Raising a lower bound with T1 and T2 operators, a few at a time: 6 electrons in 5 orbitals of vinyl fluoride with its C2–H6 bond stretched to 1.60 Å

Vinyl fluoride (C₂H₃F, SMILES C=CF, with its heavy atoms numbered from the left), with its C2–H6 bond stretched from 1.08 to 1.60 Å. Bond lengths in Å: C1–C2 1.31; C2–F 1.34. We keep 6 electrons in 5 atom-centred combinations of RHF/def2-SVP orbitals, and freeze the other 18. They are 1 = sp(C2→F), 2 = sp(F→C2), 3 = p(F), 4 = p(C1), 5 = p(C2).

Let a_p and b_p remove an up and a down electron from orbital p, and E_pq = a_p†a_q + b_p†b_q. Then H = Σ h_pq E_pq + ½ Σ (pq|rs) (E_pq E_rs − δ_qr E_ps) is defined by these rounded integrals, with h_pq = h_qp and (pq|rs) = (qp|rs) = (rs|pq). Any others are set to zero. That can drop small repulsion integrals, apart from their mean field, which we add to h. With that and the rounding, this H is only a model of the active space. Energies are in millihartree.
h11 = −2773, h22 = −4115, h33 = −3540, h44 = −1686, h55 = −2364, h12 = −578, h34 = −2, h35 = −109, h45 = −117
(11|11) = 760, (11|22) = 566, (11|33) = 450, (11|44) = 322, (11|55) = 603, (22|22) = 1174, (22|33) = 891, (22|44) = 240, (22|55) = 406, (33|33) = 918, (33|44) = 218, (33|55) = 348, (44|44) = 603, (44|55) = 340, (55|55) = 634
(12|12) = 20, (13|13) = 7, (14|14) = 2, (15|15) = 56, (23|23) = 89, (25|25) = 2, (35|35) = 3, (45|45) = 7
(11|12) = 38, (11|35) = 6, (11|45) = −18, (22|12) = 17, (22|34) = 5, (22|45) = −10, (33|12) = −2, (33|34) = 5, (33|35) = −9, (33|45) = −7, (44|12) = −4, (44|34) = 5, (44|35) = −4, (44|45) = −10, (55|12) = 10, (55|35) = −3, (55|45) = −11
(12|35) = 6, (13|15) = 11, (13|23) = 6, (13|25) = 2, (14|15) = −6, (14|23) = −2, (15|23) = 17, (15|25) = 2, (23|25) = 3

E₀ is the lowest energy of this finite-basis H for 6 electrons with total spin 0. ⟨H⟩ is linear in the moments γ_pq = ⟨E_pq⟩ and Γ(pq|rs) = ⟨E_pq E_rs⟩ − δ_qr γ_ps, the spin-free one- and two-electron reduced density matrices (RDMs). As H is real, we can take the state to be real, with γ_pq = γ_qp and Γ(pq|rs) = Γ(rs|pq) = Γ(qp|sr). Minimizing ⟨H⟩ over all values of the moments that meet a chosen set of necessary conditions is a semidefinite program, and gives a lower bound (the variational 2-RDM method, or bootstrap).

Our operators are the excitations E_pq, the triplet excitations M_pq = √6 b_p†a_q, the singlet pairs S_pq = b_q a_p + b_p a_q, the triplet pairs T_pq = √6 a_q a_p, the hole pairs S† and T†, and c_p = √2 a_p and c†. The square roots only clear fractions. Averaging a state over all directions of its spin leaves γ and Γ unchanged, so we always do so, for trial states too. Then γ and Γ determine the averages of our operators' products, through ⟨a_p†a_q⟩ = γ_pq/2, ⟨a_p†b_r†b_s a_q⟩ = [2Γ(pq|rs) + Γ(ps|rq)]/6 and ⟨a_p†a_r†a_s a_q⟩ = [Γ(pq|rs) − Γ(ps|rq)]/6, and the same with a and b exchanged.

The N-representability conditions that we impose are:
- Sum rules, two for the number of electrons and one for the total spin: Σ γ_pp = 6, Σ_r Γ(pq|rr) = 5γ_pq and Σ_r Γ(pr|rq) = −γ_pq.
- The square O†O has ⟨O†O⟩ ≥ 0 for every real combination O of the operators in a chosen basis, so that their moment matrix ⟨A†B⟩ is positive semidefinite. It has a block for each type of operator, and the constant 1 counts as type E. Complete blocks give the P (S, T), Q (S†, T†) and G (E, M) conditions.

For a cubic operator O, the three-body terms cancel in the anticommutator {O†, O} = O†O + OO†, which we take as its square. So ⟨{O†, O}⟩ ≥ 0 is one more condition on the same moments (Erdahl). Cubic operators in the basis get blocks of their own, with entries ⟨{A†, B}⟩. The blocks Ec and Ma hold the products E_pq c_r (spin 1/2) and M_pq a_r (spin 3/2), and if complete they give the T2 condition. Sc and Ta hold S_pq c_r (spin 1/2) and T_pq a_r (spin 3/2), and give T1. Not all are independent, as S_pq c_r + S_qr c_p + S_rp c_q = 0.

This H is small enough to diagonalize, so we do that first. To make a trial state, we take the main kets of the exact lowest state, and optimize and round their amplitudes. This trial state, which we don't normalize, gives an upper bound. In its kets, pq creates the singlet pair a_p†b_q† + a_q†b_p†, and pp creates a_p†b_p†.
ψ = 1000|22 33 45⟩ + 761|12 33 45⟩ + 689|22 33 44⟩ + 646|22 33 55⟩ + 543|12 33 44⟩ + 461|12 33 55⟩ + 396|11 33 45⟩ + 304|11 33 44⟩ − 284|22 34 55⟩ + 233|11 33 55⟩ + 211|22 35 44⟩ − 155|12 34 55⟩ + 124|12 35 44⟩ − 59|11 34 55⟩ + 49|11 35 44⟩ + 34|22 44 55⟩ + 26|15 24 33⟩ − 19|11 22 45⟩ − 17|11 22 44⟩ − 15|11 22 33⟩ + 13|12 44 55⟩ − 11|11 22 55⟩ + 9|11 22 34⟩ + 8|15 23 44⟩ − 8|33 44 55⟩ − 5|14 23 55⟩
Its energy is U ≈ −12209.311, and its correlation energy, counted from the determinant of its most occupied natural orbitals, is 45. The orbitals hold 0.62, 1.38, 1.94, 1.06 and 1.00 electrons. By the gap we mean U minus the lower bound, and by a gain or loss a rise or fall of the lower bound. We also use E₀ to judge our progress and decide when to stop.

We start with every linear and quadratic operator in the basis. The bound is then −12210.176.

At each step we look for single operators or small groups that would rule out the current minimizer, and shortlist them, mainly by cheap estimates that use ψ. We try each candidate by solving again, and keep the one that raises the bound most per operator. Those that we show or work through are picked afterwards: the winner, and a sample that favours large gains and violations. Choices are made before rounding, and ties or very near ties are broken arbitrarily. Gains, losses and computed bounds follow from the rounded gaps, so a very small gain or loss shows as zero. Moments, matrix entries, weights and other diagnostics are each rounded from unrounded values, so they can disagree in the last digits, or show as zero when small. Numbers are computed in floating point unless they are called proved. Proved bounds are rounded outwards, and the windows between them come from the printed numbers, as do percentages. By the minimizer we mean the optimal moments, taken near their analytic centre if they aren't unique.

The dual solution is a certificate: it writes ⟨H⟩ as the bound plus nonnegative terms, such as weighted squares. A term's slack is its value in ψ, so the slacks add up to the gap and show where the bound, or ψ, falls short. In a tight certificate, an operator's square can therefore have a large weight only if the operator nearly annihilates ψ. A certificate's split into squares isn't unique, so squares that we quote in different places can come from different splits. If a square averages to −v at the minimizer, forcing it up to zero should raise the bound by about kv²/2, where k is its stiffness. A new operator often gains more than that, since it allows other squares too. One extra solve gives the stiffness of every square: 1/k = gᵀ(∇²Φ)⁻¹g, where g is the gradient of that average with respect to the independent moments, and Φ = −μ Σ log det is the interior-point solver's barrier, summed over the blocks and scalar inequalities, at the central path's point with μ = gap/200.

Step 1. The gap is 0.865. We try 22 candidates, and show 5.
Terms with most slack, taking at most one from each block: the square of E32 + 0.64 E51 + 0.24 E31 + 0.23 E42 + … with weight 129 has 0.19; the square of T12† − 0.16 T35† + 0.11 T34† − 0.03 T45† with weight 240 has 0.13; the square of M21 − 0.77 M22 − 0.29 M12 + 0.28 M35 + … with weight 63 has 0.08.
The off-diagonal moments that lower the minimizer's energy most, relative to ψ, are Γ(15|51) = −0.332 (−0.317 in ψ; coefficient 56 in ⟨H⟩, counting every term with this moment), Γ(23|23) = −0.0094 (−0.0066 in ψ; coefficient 89 in ⟨H⟩), Γ(15|15) = −0.009 (−0.005 in ψ; coefficient 56 in ⟨H⟩) and Γ(15|23) = 0.0015 (0.0034 in ψ; coefficient 34 in ⟨H⟩).
add | lowest eigenvector of the enlarged matrix | eigenvalue −v | eigenvector's square in ψ | k | kv²/2 | gain
E42c2, E51c2, E52c1 | 0.8 E51c2 − 0.6 E52c1 + 0.08 E42c2 | −0.0032 | 0.0024 | 18000 | 0.092 | 0.090
E51c2, E52c1 | 0.8 E51c2 − 0.7 E52c1 | −0.0024 | 0.0024 | 20000 | 0.058 | 0.053
M11a5, M22a5, M41a2 | 0.8 M41a2 − 0.5 M22a5 − 0.4 M11a5 | −0.0019 | 0.0011 | 99000 | 0.18 | 0.200
M21a2, M51a5 | M21a2 + 0.03 M51a5 | −0.00086 | 0.0011 | 200000 | 0.074 | 0.087
M41a2 | M41a2 | −0.00023 | 0.00078 | 100000 | 0.003 | 0.003
We keep M11a5, M22a5 and M41a2. To see why M22a5 and M11a5 go together, note that (M22a5)†|12 33 45⟩ = −(M11a5)†|12 33 45⟩ and (M22a5)†|15 24 33⟩ = (M11a5)†|12 33 45⟩. In ψ, |12 33 45⟩ and |15 24 33⟩ have amplitudes 761 and 26, so they cancel in the adjoint of M22a5 + 0.97 M11a5. Its square averages to 0.001 in ψ, against 1.4 for M22a5 alone. The new certificate has M11a5 in the square of M41a2 − 0.87 M22a5 − 0.83 M11a5, with weight 83.

Step 2. The gap is 0.665. We try 22 candidates, and show 6.
Slack in each block or other part of the certificate, leaving out any that rounds to zero: E 0.20, M 0.11, S 0.03, S† 0.08, T† 0.12, Ma 0.13.
(a) The minimizer has Γ(15|51) = −0.332 (−0.317 in ψ; coefficient 56 in ⟨H⟩). For A = E51c2 and B = E52c1,
⟨{A†, A}⟩ = 2γ55 + Γ(11|22) + 2Γ(15|51) − Γ(22|55) = 0.4221
⟨{A†, B}⟩ = −γ55 + Γ(12|21) − Γ(15|51) − Γ(25|52) = 0.4847, ⟨{B†, B}⟩ = 2γ55 + Γ(11|22) − Γ(11|55) + 2Γ(25|52) = 0.5502
So O = A − 0.9B has ⟨{O†, O}⟩ = −0.0047, against 0.0034 in ψ.
Adding E51c2 and E52c1 would give the enlarged matrix the lowest eigenvalue −0.0028, whose eigenvector's square has stiffness 20000, which suggests a gain of 0.078. They gain 0.072, though neither helps alone.
(b) The minimizer has Γ(25|52) = −0.669 (−0.682 in ψ; coefficient 2 in ⟨H⟩). For A = M22a5, B = M11a5 and C = M21a4,
⟨{A†, A}⟩ = 3γ22 − 3Γ(22|22) − Γ(22|55) − 2Γ(25|52) = 1.39310
⟨{A†, B}⟩ = −Γ(11|22) − 2Γ(12|21) = −1.45602, ⟨{B†, B}⟩ = 3γ11 − 3Γ(11|11) − Γ(11|55) − 2Γ(15|51) = 1.52188
⟨{A†, C}⟩ = Γ(12|45) − Γ(15|42) = 1.2457, ⟨{B†, C}⟩ = −2Γ(12|45) − Γ(15|42) = −1.2867, ⟨{C†, C}⟩ = 3γ22 − 2Γ(11|22) + Γ(11|44) − Γ(12|21) − Γ(14|41) − 2Γ(22|44) − Γ(24|42) = 1.50
So O = A + 0.93B − 0.04C has ⟨{O†, O}⟩ = −0.00035, against 0.00076 in ψ.
Adding M21a4 would give eigenvalue −0.00035 and stiffness 1300000, so we expect 0.080. It gains 0.052.
(c) The minimizer has Γ(25|52) = −0.669 (−0.682 in ψ; coefficient 2 in ⟨H⟩). For A = M22a5, B = M11a5 and C = M34a5,
⟨{A†, A}⟩ = 3γ22 − 3Γ(22|22) − Γ(22|55) − 2Γ(25|52) = 1.393104
⟨{A†, B}⟩ = −Γ(11|22) − 2Γ(12|21) = −1.456021, ⟨{B†, B}⟩ = 3γ11 − 3Γ(11|11) − Γ(11|55) − 2Γ(15|51) = 1.521885
⟨{A†, C}⟩ = −Γ(22|34) − 2Γ(23|42) = 0.01393, ⟨{B†, C}⟩ = −Γ(11|34) − 2Γ(13|41) = −0.01505, ⟨{C†, C}⟩ = 3γ33 − 2Γ(33|44) − 2Γ(33|55) − Γ(34|43) − Γ(35|53) + Γ(44|55) − Γ(45|54) = 0.00154
So O = A + 0.96B + 0.3C has ⟨{O†, O}⟩ = −0.000059, against 0.0011 in ψ.
Adding M34a5 would give eigenvalue −0.000046 and stiffness 300000, so we expect less than 0.001. It gains 0.001.
Gains from other candidates: E42c2, E51c2 and E52c1 → 0.102; M11a4 and M22a4 → 0.025; M12a5 → 0.006.
We keep M21a4, which takes two electrons from sp(C2→F) and p(C1) and puts one into sp(F→C2).

Step 3. The gap is 0.613. We try 22 candidates, and show 7.
Terms with most slack: the square of M41a2 − 0.94 M22a5 − 0.86 M11a5 + 0.04 M21a4 with weight 78 has 0.09; the square of E21 − 0.79 E22 + 0.74 E11 − 1.04 + … with weight 248 has 0.07; the square of T12† − 0.37 T45† − 0.16 T35† + 0.09 T34† with weight 216 has 0.07.
(a) The minimizer has Γ(14|41) = −0.304 (−0.316 in ψ; coefficient 2 in ⟨H⟩). For A = M41a2 and B = M31a2,
⟨{A†, A}⟩ = 3γ44 + Γ(11|22) − 2Γ(11|44) − Γ(12|21) − Γ(14|41) − 2Γ(22|44) − Γ(24|42) = 0
⟨{A†, B}⟩ = 3γ34 − 2Γ(11|34) − Γ(13|41) − 2Γ(22|34) − Γ(23|42) = −0.0014, ⟨{B†, B}⟩ = 3γ33 + Γ(11|22) − 2Γ(11|33) − Γ(12|21) − Γ(13|31) − 2Γ(22|33) − Γ(23|32) = 0.0018
So O = A + 0.5B has ⟨{O†, O}⟩ = −0.0010, against 0.0013 in ψ.
Adding M31a2 would give eigenvalue −0.0010 and stiffness 43000, so we expect 0.022. It gains 0.061.
(b) The minimizer has Γ(25|52) = −0.670 (−0.682 in ψ; coefficient 2 in ⟨H⟩). For A = M22a5, B = M11a5, C = M21a4 and D = M12a4,
⟨{A†, A}⟩ = 3γ22 − 3Γ(22|22) − Γ(22|55) − 2Γ(25|52) = 1.39593
⟨{A†, B}⟩ = −Γ(11|22) − 2Γ(12|21) = −1.45588, ⟨{B†, B}⟩ = 3γ11 − 3Γ(11|11) − Γ(11|55) − 2Γ(15|51) = 1.51894
⟨{A†, C}⟩ = Γ(12|45) − Γ(15|42) = 1.2464, ⟨{B†, C}⟩ = −2Γ(12|45) − Γ(15|42) = −1.2856, ⟨{C†, C}⟩ = 3γ22 − 2Γ(11|22) + Γ(11|44) − Γ(12|21) − Γ(14|41) − 2Γ(22|44) − Γ(24|42) = 1.50
⟨{A†, D}⟩ = −2Γ(12|54) − Γ(14|52) = −1.1797, ⟨{B†, D}⟩ = Γ(12|54) − Γ(14|52) = 1.2152, ⟨{C†, D}⟩ = −3Γ(12|12) = −1.03, ⟨{D†, D}⟩ = 3γ11 − 2Γ(11|22) − 2Γ(11|44) − Γ(12|21) − Γ(14|41) + Γ(22|44) − Γ(24|42) = 1.58
So O = A + 0.91B − 0.03C + 0.025D has ⟨{O†, O}⟩ = −0.00034, against 0.00095 in ψ.
Adding M12a4 would give eigenvalue −0.00020 and stiffness 600000, so we expect 0.012. It gains 0.024.
(c) The minimizer has Γ(15|51) = −0.331 (−0.317 in ψ; coefficient 56 in ⟨H⟩). For A = E51c2 and B = E52c1,
⟨{A†, A}⟩ = 2γ55 + Γ(11|22) + 2Γ(15|51) − Γ(22|55) = 0.4248
⟨{A†, B}⟩ = −γ55 + Γ(12|21) − Γ(15|51) − Γ(25|52) = 0.4848, ⟨{B†, B}⟩ = 2γ55 + Γ(11|22) − Γ(11|55) + 2Γ(25|52) = 0.5470
So O = A − 0.9B has ⟨{O†, O}⟩ = −0.0048, against 0.0034 in ψ.
Adding E51c2 and E52c1 would give eigenvalue −0.0028 and stiffness 22000, so we expect 0.086. They gain 0.076, though neither helps alone.
Gains from other candidates: M21a5 → 0.016; M22a4 → 0.022; M34a5 → 0.007; S11c2 and S33c1 → 0.020.
We keep M31a2, which takes two electrons from sp(C2→F) and sp(F→C2) and puts one into p(F).

Step 4. The gap is 0.552. We try 22 candidates.
As a check, we then solve for each operator not yet in block Ma, with these gains: M11a2 → 0.000; M11a3 → 0.004; M11a4 → 0.041; M12a3 → 0.007; M12a4 → 0.047; M12a5 → 0.024; M13a4 → 0.000; M13a5 → 0.000; M14a5 → 0.000; M21a2 → 0.000; M21a3 → 0.015; M21a5 → 0.026; M22a3 → 0.005; M22a4 → 0.043; M23a4 → 0.000; M23a5 → 0.000; M24a5 → 0.000; M31a3 → 0.000; M31a4 → 0.000; M31a5 → 0.000; M32a3 → 0.000; M32a4 → 0.000; M32a5 → 0.000; M33a4 → 0.000; M33a5 → 0.000; M34a5 → 0.000; M41a3 → 0.000; M41a4 → 0.000; M41a5 → 0.000; M42a3 → 0.000; M42a4 → 0.000; M42a5 → 0.000; M43a4 → 0.000; M43a5 → 0.000; M44a5 → 0.000; M51a2 → 0.009; M51a3 → 0.000; M51a4 → 0.000; M51a5 → 0.000; M52a3 → 0.000; M52a4 → 0.000; M52a5 → 0.000; M53a4 → 0.000; M53a5 → 0.000; M54a5 → 0.002.
The best of these is also the best of our candidates. We keep M12a4, which takes two electrons from sp(F→C2) and p(C1) and puts one into sp(C2→F).

Step 5. The gap is 0.505. We try 34 candidates, and show 7.
Gains from some candidates: E41c1, E51c2 and E52c1 → 0.035; E51c2 and E52c1 → 0.024; M11a4, M21a5, M22a4, M44a5 and M54a5 → 0.060; M51a2 → 0.003; S11c2 and S33c1 → 0.006; S11c2, S33c1, S35c1, S44c2 and S55c2 → 0.041; S44c5 and S55c4 → 0.002.
A larger group can help where its members can't. So when progress is slow, we may also add many of a block's operators at once, and repeatedly drop those that the certificate needs least. Of the groups along the way that are small enough for one step (never over 14) and keep over 15% of the gain that the pruning starts with, we take the one that gains most per operator. Blocks that are hardly violated or lack fewer than four operators are left out. A dash means that the operators added gain too little to be worth pruning, or that pruning left no such group. In block Ec the pruning starts from only 64 of the missing operators.
block | lowest eigenvalue if complete | missing operators | gain from all | group left by pruning | its gain | per operator
Ec | −0.0043 | 125 | 0.487 | E11c1, E11c2, E21c2, E22c1, E33c2, E42c4, E44c1, E44c2, E51c3, E51c5, E52c4, E54c2, E55c1, E55c2 | 0.057 | 0.0041
Ma | −0.0041 | 44 | 0.400 | M14a5, M21a2, M23a4, M32a4, M41a3, M41a4, M41a5, M42a5, M52a4 | 0.129 | 0.014
Sc | −0.0050 | 50 | 0.353 | S11c2, S14c3, S14c5, S15c4, S22c1, S24c3, S24c5, S25c4, S33c1, S34c1, S35c1, S55c1, S55c2 | 0.141 | 0.011
We keep M14a5, M21a2, M23a4, M32a4, M41a3, M41a4, M41a5, M42a5 and M52a4.

Step 6. The gap is 0.376. We try 33 candidates, and show 9.
(a) The minimizer has Γ(15|51) = −0.323 (−0.317 in ψ; coefficient 56 in ⟨H⟩). For A = S25c1 and B = S12c5,
⟨{A†, A}⟩ = 4 − 2γ11 − 2γ22 − 2γ55 + Γ(11|22) + Γ(11|55) + 2Γ(22|55) + 2Γ(25|52) = 0.53235
⟨{A†, B}⟩ = −2 + γ11 + γ22 + γ55 − Γ(11|22) − Γ(12|21) + Γ(15|51) − Γ(22|55) − Γ(25|52) = −1.01662, ⟨{B†, B}⟩ = 4 − 2γ11 − 2γ22 − 2γ55 + 2Γ(11|22) + Γ(11|55) + 2Γ(12|21) + Γ(22|55) = 1.94073
So O = A + 0.52B has ⟨{O†, O}⟩ = −0.00016, against 0.00055 in ψ.
Adding S12c5 and S25c1 would give eigenvalue −0.00014 and stiffness 130000, so we expect 0.001. They gain 0.002.
(b) The minimizer has Γ(15|51) = −0.323 (−0.317 in ψ; coefficient 56 in ⟨H⟩). For A = M11a2, B = M41a5, C = M52a5 and D = M41a4,
⟨{A†, A}⟩ = 3γ11 − 3Γ(11|11) − Γ(11|22) − 2Γ(12|21) = 0.00098
⟨{A†, B}⟩ = −Γ(12|54) − 2Γ(14|52) = 0.0266, ⟨{B†, B}⟩ = 3γ44 − 2Γ(11|44) + Γ(11|55) − Γ(14|41) − Γ(15|51) − 2Γ(44|55) − Γ(45|54) = 0.957
⟨{A†, C}⟩ = Γ(11|55) + 2Γ(15|51) = −0.0459, ⟨{B†, C}⟩ = −2Γ(12|54) − Γ(14|52) = −1.185, ⟨{C†, C}⟩ = 3γ55 − Γ(22|55) − 2Γ(25|52) − 3Γ(55|55) = 1.966
⟨{A†, D}⟩ = −Γ(12|44) − 2Γ(14|42) = −0.0172, ⟨{B†, D}⟩ = Γ(11|45) − Γ(14|51) − 3Γ(44|45) = −0.628, ⟨{C†, D}⟩ = 0, ⟨{D†, D}⟩ = 3γ44 − Γ(11|44) − 2Γ(14|41) − 3Γ(44|44) = 2.02
So O = A + 0.13B + 0.1C + 0.05D has ⟨{O†, O}⟩ = −0.0011, against 0.00032 in ψ.
Adding M11a2 and M52a5 would give eigenvalue −0.0013 and stiffness 24000, so we expect 0.020. They gain 0.037, and separately they gain 0.007 and 0.007.
Gains from other candidates: M11a2 → 0.007; M21a5 → 0.002; M21a5, M44a5 and M54a5 → 0.019; M31a3 → 0.005; M31a5 → 0.010; M42a4 → 0.012; M44a5 and M54a5 → 0.015.
We keep M11a2 and M52a5.

Step 7. The gap is 0.339. We try 30 candidates, and show 9.
Slack by part: E 0.118, M 0.022, S 0.027, S† 0.052, T† 0.040, Ma 0.080.
add | eigenvector | −v | in ψ | k | kv²/2 | gain
M13a4 | 0.6 M14a5 + 0.4 M42a5 + 0.4 M11a2 + 0.03 M13a4 + … | −0.000055 | 0.00024 | 1100000 | 0.002 | 0.004
M24a5 | 0.7 M24a5 − 0.6 M11a2 − 0.2 M14a5 + 0.2 M23a4 + … | −0.00040 | 0.00036 | 110000 | 0.009 | 0.017
M31a4 | 0.5 M42a5 + 0.5 M21a2 + 0.4 M14a5 − 0.08 M31a4 + … | −0.00024 | 0.00013 | 310000 | 0.009 | 0.010
M31a5 | 0.8 M21a2 + 0.5 M11a2 + 0.4 M14a5 + 0.04 M31a5 + … | −0.00038 | 0.00019 | 390000 | 0.028 | 0.025
M51a3 | 0.7 M21a2 + 0.6 M11a2 − 0.3 M42a5 − 0.03 M51a3 + … | −0.000055 | 0.00023 | 1700000 | 0.003 | 0.004
M51a4 | 0.5 M42a5 − 0.5 M11a2 − 0.4 M41a5 − 0.3 M51a4 + … | −0.00018 | 0.00016 | 110000 | 0.002 | 0.008
M51a5 | 0.7 M21a2 + 0.5 M11a2 + 0.4 M14a5 + 0.08 M51a5 + … | −0.00012 | 0.00025 | 790000 | 0.006 | 0.007
M52a3 | 0.8 M21a2 − 0.5 M42a5 − 0.4 M52a4 − 0.015 M52a3 + … | −0.000049 | 0.00017 | 1000000 | 0.001 | 0.003
S33c4, S44c5, S55c4 | 0.8 S44c5 + 0.6 S55c4 − 0.017 S33c4 | −0.00072 | 0.00077 | 24000 | 0.006 | 0.007
We keep M31a5, which takes two electrons from sp(C2→F) and p(C2) and puts one into p(F).

Step 8. The gap is 0.314. We try 27 candidates, and show 7.
Terms with most slack: the square of E21 − 0.8 E22 + 0.72 E11 − 1 + … with weight 267 has 0.07; the square of S45 − 0.9 S44 − 0.66 S11 − 0.59 S55 + … with weight 26 has 0.032.
(a) The minimizer has Γ(25|52) = −0.679 (−0.682 in ψ; coefficient 2 in ⟨H⟩) and Γ(35|44) = 0.3257 (0.3238 in ψ; coefficient −8 in ⟨H⟩). For A = M24a5, B = M23a4, C = M13a4 and D = M32a5,
⟨{A†, A}⟩ = 3γ22 − 2Γ(22|44) − 2Γ(22|55) − Γ(24|42) − Γ(25|52) + Γ(44|55) − Γ(45|54) = 0.03596
⟨{A†, B}⟩ = 2Γ(22|35) + Γ(23|52) + Γ(34|45) − Γ(35|44) = −0.18658, ⟨{B†, B}⟩ = 3γ22 − 2Γ(22|33) − 2Γ(22|44) − Γ(23|32) − Γ(24|42) + Γ(33|44) − Γ(34|43) = 0.9794
⟨{A†, C}⟩ = 2Γ(12|53) + Γ(13|52) = 0.25867, ⟨{B†, C}⟩ = 3γ12 − 2Γ(12|33) − 2Γ(12|44) − Γ(13|32) − Γ(14|42) = −1.3878, ⟨{C†, C}⟩ = 3γ11 − 2Γ(11|33) − 2Γ(11|44) − Γ(13|31) − Γ(14|41) + Γ(33|44) − Γ(34|43) = 2.018
⟨{A†, D}⟩ = −3Γ(23|24) = 0.002, ⟨{B†, D}⟩ = 0, ⟨{C†, D}⟩ = 0, ⟨{D†, D}⟩ = 3γ33 − 2Γ(22|33) + Γ(22|55) − Γ(23|32) − Γ(25|52) − 2Γ(33|55) − Γ(35|53) = 1.01
So O = A + 0.34B + 0.11C − 0.002D has ⟨{O†, O}⟩ = −0.00018, against 0.00041 in ψ.
Adding M13a4, M24a5 and M32a5 would give eigenvalue −0.00078 and stiffness 51000, so we expect 0.016. They gain 0.052, and separately they gain 0.004, 0.014 and 0.017.
(b) For A = S44c5, B = S55c4 and C = S33c4,
⟨{A†, A}⟩ = 8 − 8γ44 − 4γ55 + 4Γ(44|44) + 4Γ(44|55) = 0.0902
⟨{A†, B}⟩ = 4γ45 − 4Γ(44|45) − 4Γ(45|55) = −0.11557, ⟨{B†, B}⟩ = 8 − 4γ44 − 8γ55 + 4Γ(44|55) + 4Γ(55|55) = 0.1493
⟨{A†, C}⟩ = −4Γ(34|35) = 0.053, ⟨{B†, C}⟩ = 4Γ(35|35) = 0.038, ⟨{C†, C}⟩ = 8 − 8γ33 − 4γ44 + 4Γ(33|33) + 4Γ(33|44) = 3.91
So O = A + 0.8B − 0.02C has ⟨{O†, O}⟩ = −0.00093, against 0.0015 in ψ.
Adding S33c4, S44c5 and S55c4 would give eigenvalue −0.00063 and stiffness 27000, so we expect 0.005. They gain 0.007, though none of them helps alone.
Gains from other candidates: M11a4 → 0.002; M13a4 and M24a5 → 0.035; M24a5 → 0.014; M32a3 → 0.011; M42a4 → 0.011.
We keep M13a4, M24a5 and M32a5. Note that M14a5|22 34 55⟩ = M13a4|22 33 45⟩. These kets have amplitudes −284 and 1000 in ψ, so they cancel in M14a5 + 0.28 M13a4. Its square averages to 0.0043 in ψ, against 0.14 for M14a5 alone. The new certificate has M13a4 in the square of M24a5 − 0.64 M11a2 − 0.57 M21a2 + 0.51 M14a5 + 0.14 M23a4 + 0.1 M13a4 + …, with weight 50, and its cross terms with M13a4 supply −3.0 of the coefficient −4 of Γ(12|33) in ⟨H⟩.

Step 9. The gap is 0.262. We try 25 candidates, and show 8.
add | eigenvector | −v | in ψ | k | kv²/2 | gain
M13a5, M23a5, M51a4 | 0.7 M14a5 − 0.4 M23a5 + 0.4 M41a5 + 0.3 M51a4 + … | −0.00085 | 0.00045 | 33000 | 0.012 | 0.032
M31a3 | 0.5 M11a2 + 0.4 M21a2 − 0.4 M42a5 + 0.3 M31a3 + … | −0.00018 | 0.000067 | 630000 | 0.010 | 0.013
M31a4 | 0.5 M21a2 + 0.4 M24a5 − 0.4 M14a5 + 0.2 M31a4 + … | −0.00027 | 0.00030 | 160000 | 0.006 | 0.014
M32a3 | 0.5 M21a2 + 0.5 M24a5 − 0.4 M52a4 + 0.1 M32a3 + … | −0.00021 | 0.000040 | 630000 | 0.014 | 0.014
M42a4 | 0.5 M24a5 + 0.5 M21a2 − 0.4 M52a4 − 0.1 M42a4 + … | −0.00019 | 0.000035 | 750000 | 0.014 | 0.014
M51a4 | 0.6 M14a5 + 0.4 M51a4 + 0.4 M41a5 + 0.3 M24a5 + … | −0.00056 | 0.00025 | 31000 | 0.005 | 0.014
M51a5 | 0.5 M11a2 − 0.4 M52a4 − 0.4 M42a5 − 0.3 M51a5 + … | −0.00022 | 0.000090 | 430000 | 0.010 | 0.013
M52a3 | 0.5 M21a2 + 0.5 M24a5 − 0.4 M42a5 − 0.03 M52a3 + … | −0.00022 | 0.000046 | 850000 | 0.021 | 0.015
We keep M52a3, which takes two electrons from sp(F→C2) and p(F) and puts one into p(C2).

In tables, O combines the new operators, and perhaps some already in the basis, so that its square has a negative average at the minimizer.

Step 10, showing only what we keep:
step | gap | add | O | ⟨{O†, O}⟩ | in ψ | gain
10 | 0.247 | M31a4 | (no short one found with round coefficients and a sizeable violation) | – | – | 0.016

Step 11. The gap is 0.231. We try 23 candidates, and show 7.
Slack by part: E 0.085, M 0.027, S 0.023, S† 0.023, T† 0.028, Ma 0.045.
Terms with most slack: the square of E21 + 0.9 E11 − 0.63 E22 − 1.34 + … with weight 267 has 0.06; the square of S45 − 0.92 S44 − 0.56 S55 − 0.48 S11 + … with weight 30 has 0.023; the square of M42a5 − 0.94 M14a5 + 0.77 M21a2 + 0.73 M23a4 + … with weight 20 has 0.021.
Gains from some candidates: M11a4 and M22a4 → 0.005; M13a5 → 0.003; M23a5 → 0.003; M31a3 → 0.004; M51a2 → 0.004; M51a3 → 0.002; M51a4 → 0.007.
We again add many operators at once and prune them. In block Ec the pruning starts from only 64 of the missing operators.
block | lowest eigenvalue if complete | missing operators | gain from all | group left by pruning | its gain | per operator
Ec | −0.0011 | 125 | 0.213 | – | – | –
Ma | −0.0012 | 27 | 0.126 | M13a5, M23a5, M51a3, M51a5 | 0.032 | 0.0080
Sc | −0.0012 | 50 | 0.089 | S11c2, S15c3, S22c1, S24c3, S24c5, S25c3, S25c4, S33c1, S33c2, S34c1, S35c2, S44c1, S55c1, S55c2 | 0.029 | 0.0021
We keep M13a5, M23a5, M51a3 and M51a5.

Steps 12 to 14, showing only what we keep:
step | gap | add | O | ⟨{O†, O}⟩ | in ψ | gain
12 | 0.199 | M51a4 | (no short one found with round coefficients and a sizeable violation) | – | – | 0.007
13 | 0.192 | M32a3 | (no short one found with round coefficients and a sizeable violation) | – | – | 0.007
14 | 0.185 | M42a3 | (no short one found with round coefficients and a sizeable violation) | – | – | 0.006

Step 15. The gap is 0.179. We try 24 candidates, and show 5.
Gains from some candidates: M11a3 and M12a3 → 0.008; M11a4, M33a5 and M54a5 → 0.001; M22a4, M33a5 and M54a5 → 0.001; M33a5 and M54a5 → 0.001; M51a2 → 0.003.
We again add many operators at once and prune them. In block Ec the pruning starts from only 64 of the missing operators.
block | lowest eigenvalue if complete | missing operators | gain from all | group left by pruning | its gain | per operator
Ec | −0.00074 | 125 | 0.162 | – | – | –
Ma | −0.00065 | 20 | 0.074 | M11a3, M11a4, M12a3, M12a5, M21a3, M21a5, M33a4, M33a5, M43a4, M43a5, M51a2, M53a4, M53a5, M54a5 | 0.071 | 0.0051
Sc | −0.0010 | 50 | 0.057 | S11c4, S14c2, S15c2, S24c1, S25c1, S33c4, S33c5, S44c3, S44c5, S55c3, S55c4 | 0.013 | 0.0012
We keep M11a3, M11a4, M12a3, M12a5, M21a3, M21a5, M33a4, M33a5, M43a4, M43a5, M51a2, M53a4, M53a5 and M54a5.

At step 12 we also tried adding many operators at once and pruning them, but got no better small group. With 44 operators added, the bound is −12209.419 and the gap is 0.108. We stop here to keep the program small.

To judge what completing one block would gain, we can add up kv²/2 over the negative eigenvectors that it would have at the last minimizer:
block | lowest eigenvalue | Σ kv²/2 | gain
Ec | −0.00036 | 0.072 | 0.091
Ma | −0.000092 | 0.002 | 0.003
Sc | −0.00047 | 0.030 | 0.020
Ta | 0 | 0 | 0.000
Completing every cubic block would leave a gap of 0.017.

To see which of the first 14 choices still matter, we take each out of the final basis in turn:
operators | gain when added | loss if removed now
M11a5, M22a5, M41a2 | 0.200 | 0.027
M21a4 | 0.052 | 0.017
M31a2 | 0.061 | 0.034
M12a4 | 0.047 | 0.016
M14a5, M21a2, M23a4, M32a4, M41a3, M41a4, M41a5, M42a5, M52a4 | 0.129 | 0.076
M11a2, M52a5 | 0.037 | 0.006
M31a5 | 0.025 | 0.004
M13a4, M24a5, M32a5 | 0.052 | 0.014
M52a3 | 0.015 | 0.003
M31a4 | 0.016 | 0.005
M13a5, M23a5, M51a3, M51a5 | 0.032 | 0.005
M51a4 | 0.007 | 0.003
M32a3 | 0.007 | 0.000
M42a3 | 0.006 | 0.001

Call an orbital full if it holds over 1.5 electrons in ψ, empty if under 0.5, and otherwise half-full. This is what the bound loses when a whole class of operators is taken out of the basis, leaving aside the constant and any linear operators:
block | takes electrons from | puts them into | operators | loss
Ma | half-full, half-full | half-full | 21 | 0.621
Ma | full, half-full | half-full | 15 | 0.196
Ma | half-full, half-full | full | 5 | 0.067
Ma | full, half-full | full | 3 | 0.020

The sum-of-squares certificate for the conditions that we chose, rounded to rational numbers and verified in exact arithmetic, proves E₀ ≥ −12209.420. These are some of its main squares:
weight | operator | slack
106 | M31a2 − 0.41 M53a4 + 0.38 M43a5 + 0.33 M53a5 + … | 0.004
68 | M24a5 + 0.47 M14a5 + 0.21 M41a5 − 0.18 M41a3 + … | 0.002
68 | M33a4 − 0.57 M54a5 + 0.46 M22a5 + 0.42 M11a5 + … | 0.001
44 | M11a3 + 0.97 M21a3 − 0.62 M53a5 − 0.59 M22a5 + … | 0.004
34 | M42a5 + 0.59 M52a4 − 0.46 M41a5 − 0.43 M51a4 + … | 0.004
22 | M14a5 − 0.32 M51a5 − 0.28 M23a4 − 0.28 M41a4 + … | 0.002
Note that M21a3|11 33 45⟩ = −M11a3|12 33 45⟩. These kets have amplitudes 396 and 761 in ψ, so they cancel in M21a3 + 0.52 M11a3. Its square averages to 0.18 in ψ, against 0.51 for M21a3 alone.
Note that M52a4|22 33 44⟩ = −M42a5|22 33 55⟩. These kets have amplitudes 689 and 646 in ψ, so they cancel in M52a4 + 1.1 M42a5. Its square averages to 0.22 in ψ, against 1.0 for M52a4 alone.
Note that M14a5|22 34 55⟩ = −M23a4|12 33 45⟩. These kets have amplitudes −284 and 761 in ψ, so they cancel in M14a5 − 0.37 M23a4. Its square averages to 0.0008 in ψ, against 0.14 for M14a5 alone.

With the trial state, we have proved −12209.420 ≤ E₀ ≤ −12209.311, a window of 0.109, or 0.24% of ψ's correlation energy. Our earlier diagonalization gave E₀ ≈ −12209.326, so the lower bound is off by 0.094 and the upper by 0.015.